Delsarte–Yudin and Cohn–Woo three-point bounds for 11 axes on ℝP⁶ with the exponential repulsion exp(−2r)

N = 11 undirected axes in ℝ⁷ act as classical particles. Two at an angle θ have the distance r = sin θ. The energy E sums exp(−2r) over all 55 pairs, and E₀ is its minimum.

Bounds are rounded outwards (lower ones down, upper ones up). The percentages that pairs and triples leave or close come from the printed bounds.

Write exp(−2r) as f(t), with t = cos²θ. The zonal polynomials of ℝP⁶ are P₁ = (7t − 1)/6, P₂ = (33t² − 18t + 1)/16, P₃ = (143t³ − 143t² + 33t − 1)/32, P₄ = (4199t⁴ − 6188t³ + 2730t² − 364t + 7)/384, … By the addition theorem, each structure factor S_k = 1 + (2/11) Σ_pairs P_k(t) is a sum of squares. For h = Σ c_k P_k,
E = 60.5 c₀ − 5.5 h(1) + Σ_pairs (f − h) + 5.5 Σ_(k≥1) c_k S_k,
so E₀ ≥ 60.5 c₀ − 5.5 h(1) if h ≤ f and c₁, c₂, … ≥ 0.

Where should h touch f? The uniform moments are ⟨t^j⟩ = 1/7, 1/21, … If S₁ to S_m vanished, a particle's 10 partners would have Σ t^j = 11⟨t^j⟩ − 1 = 4/7, −10/21, … up to j = m. Rule m, the Gauss or Radau quadrature for these sums, puts w partners at each root t of a polynomial. As f's derivatives are nonnegative, its Hermite interpolant there is an h ≤ f. Each has c_k ≥ 0, and proves E₀ ≥ 5.5 Σ w f. The last column is the rule's own 1 + Σ w P_(m+1)(t), which no real configuration can make negative. All entries are calculated from the unrounded t and w.
m | polynomial | t (w) | f(t) | lower bound | S_(m+1)
1 | 35t − 2 | 2/35 (10) | 0.1434 | 7.88779 | 1.0
At m = 2, the rule has a root outside (0, 1). Rule 1 has S₃ = 1.1, S₄ = 0.84, S₅ = 1.1, S₆ = 0.92, S₇ = 1.0, and nothing negative up to k = 12, so by duality those degrees add nothing.

The tangent at t = 0.05 is, to 7 decimals,
h = 0.1423653 + 0.1460637(t − 0.05)
= 0.1350621 + 0.1460637t
= 0.1559284 + 0.1251975 P₁.
Here f − h = (t − 0.05)² f⁽²⁾(ξ)/2 ≥ 0, h(1) = 0.2811259 and E₀ ≥ 7.8874.

Rule 1 needs equiangular axes with Σ_z (x·z)(z·y) = (11/7) x·y. Among the 9 triangles on a pair, positive minus negative products of cosines would number (−3/7)/√t = −1.7928, so 3.6036 would be positive, which isn't an integer. About one particle, each of its partners would see others at azimuthal cosines 0.193 (×3.604), −0.314 (×5.396), so (from the unrounded values) their structure factors on S⁵ would start 0, 0, 1.37, 0.99, 0.92, 1.22.

For three distinct particles x, y, z let u = x·y, v = x·z, p = y·z − uv and q = (1 − u²)(1 − v²). The zonal polynomials of the azimuths about x become Q₀ = 1, Q₁ = p, Q₂ = (6p² − q)/5, Q₃ = (8p³ − 3pq)/5, Q₄ = (80p⁴ − 48p²q + 3q²)/35, Q₅ = (24p⁵ − 20p³q + 3pq²)/7, … Averaged over triples, for i, j of the parity of k, M_k[i, j] = 9⟨u^i v^j Q_k⟩ + ⟨u^(i+j) (1 − u²)^k⟩ is positive semidefinite, by the same addition theorem, and the Gram determinant requires q ≥ p². A semidefinite program adds this up to total degree D, and interval arithmetic verifies its bound (D = 20 lost precision and is left out).
D | moments | nearest shells t (w) with w > 0.06, uncertified | lower bound | seconds
8 | 14 | 0.06 (10) | no gain | 0.3
12 | 33 | 0.06 (10) | no gain | 0.6
16 | 63 | 0.06 (10) | no gain | 1.5

The best of 1000 numerical descents has, numerically, 3 kinds of site (4 + 4 + 3). Its pairs lie at t = 0 (×3), 0.016 (×6), 0.049 (×12), 0.052 (×4), 0.065 (×12), 0.070 (×6), 0.089 (×12), where f = 0.1353, 0.1376, 0.1422, 0.1426, 0.1445, 0.1453, 0.1482 (at the unrounded t). Its verified energy gives 7.88779 ≤ E₀ ≤ 7.89224. Random positions average 8.932, so the correlation energy (the amount that the upper bound saves) is 1.040. Pairs alone leave 0.43% of the correlation energy. Triples close 0% of that at D = 8, 0% at D = 12 and 0% at D = 16, leaving 0.43%.